The Neumann gap of a polyomino of 16 squares

· · · · · A ·
· · B C · D E
· · · F G H ·
· · I J · · ·
· · · K L · ·
M N O P · · ·

With ∂ψ/∂n = 0 on the boundary of these 16 unit squares, the continuum −∇² has λ₁ = 0. Bound λ₂. How good are the upper bounds from its area and moments?

Bounds are rounded outwards (lower ones down, upper ones up). Widths and ratios come from the printed bounds.

Let m be the mean of ψ on a square. Over adjacent pairs, Σ(m − m′)² ≤ ∫|∇ψ|², and the variance within the squares is at most ∫|∇ψ|²/π². Adding the variances between and within them gives 1/λ₂ ≤ 1/a + 1/π², where a is the gap of the squares' graph Laplacian.

The graph is a tree. Join every pair of squares by its path. By Cauchy–Schwarz, 16/a is at most the largest total length of the paths through one link.

link | smaller side | sizes | each side's summed distances to it | total length
FJ | ABCDEFGH | 8, 8 | 17, 18 | 8×8 + 8×17 + 8×18 = 344
JK | KLMNOP | 6, 10 | 11, 26 | 6×10 + 10×11 + 6×26 = 326
FG | ADEGH | 5, 11 | 9, 29 | 5×11 + 11×9 + 5×29 = 299
GH | ADEH | 4, 12 | 5, 40 | 4×12 + 12×5 + 4×40 = 268
KP | MNOP | 4, 12 | 6, 37 | 4×12 + 12×6 + 4×37 = 268
OP | MNO | 3, 13 | 3, 49 | 3×13 + 13×3 + 3×49 = 225
DH | ADE | 3, 13 | 2, 52 | 3×13 + 13×2 + 3×52 = 221
NO | MN | 2, 14 | 1, 62 | 2×14 + 14×1 + 2×62 = 166
CF | BC | 2, 14 | 1, 40 | 2×14 + 14×1 + 2×40 = 122
MN | M | 1, 15 | 0, 76 | 15 + 76 = 91
AD | A | 1, 15 | 0, 66 | 15 + 66 = 81
DE | E | 1, 15 | 0, 66 | 15 + 66 = 81
BC | B | 1, 15 | 0, 54 | 15 + 54 = 69
KL | L | 1, 15 | 0, 46 | 15 + 46 = 61
IJ | I | 1, 15 | 0, 42 | 15 + 42 = 57

So a ≥ 2/43 and λ₂ ≥ 0.0462. The Laplacian has the diagonal (1, 1, 2, 3, 1, 3, 2, 2, 1, 3, 3, 1, 1, 2, 2, 2). With 0.0675 taken off it, the pivots are 0.933, 0.933, 0.860, 1.86, 0.395, 1.77, 1.37, −0.068, 0.933, 3.56, 2.65, 0.555, 0.933, 0.860, 0.770, 0.00044. Only H's is negative, so a > 0.0675 and λ₂ ≥ 0.0670. From above, try a bilinear ψ with these corner values:

  ·   ·   ·   ·   · −17 −17   ·
  ·   ·  −6  −6  −6 −16 −16 −16
  ·   ·  −6  −5  −6 −12 −15 −16
  ·   ·   2   0  −4 −11 −13   ·
  ·   ·   1   3   6   8   ·   ·
 21  20  17  12   9   7   ·   ·
 21  20  17  13  12   ·   ·   ·

Summed from A to P, ∫|∇ψ|² = (6 + 4 + 4 + 60 + 4 + 120 + 268 + 52 + 22 + 304 + 252 + 22 + 6 + 54 + 124 + 52)/6 = 677/3, ∫ψ² = (9804 + 1192 + 1192 + 7860 + 8932 + 564 + 2584 + 5878 + 88 + 196 + 2142 + 2032 + 15132 + 12348 + 7894 + 4786)/36 = 20656/9 and ∫ψ = −1/4. Without its mean, ψ gives λ₂ ≤ 0.0984. On triangles of diameter h, Crouzeix–Raviart elements with Liu's correction, and conforming linear ones, give these lower and upper bounds:

h | edges | lower | upper | width/upper | time
1 | 113 | 0.074 | 0.102 | 27% | 9 ms
1/2 | 418 | 0.0814 | 0.0922 | 12% | 20 ms
1/4 | 1604 | 0.0844 | 0.0888 | 5.0% | 40 ms
1/8 | 6280 | 0.0857 | 0.0875 | 2.1% | 0.2 s (also bounding λ₃ to λ₆)

From the picture's lower left corner, the centroid is (59/16, 11/4), the variances of x and y are 1909/768 and 139/48, and their covariance is 109/64. So x + y, less its mean, gives λ₂ ≤ 0.228, which is 2.6 times the table's 0.0875. The disc of equal area (Szegő–Weinberger) gives 1.8412²π/16 ≤ 0.666, or 7.6 times.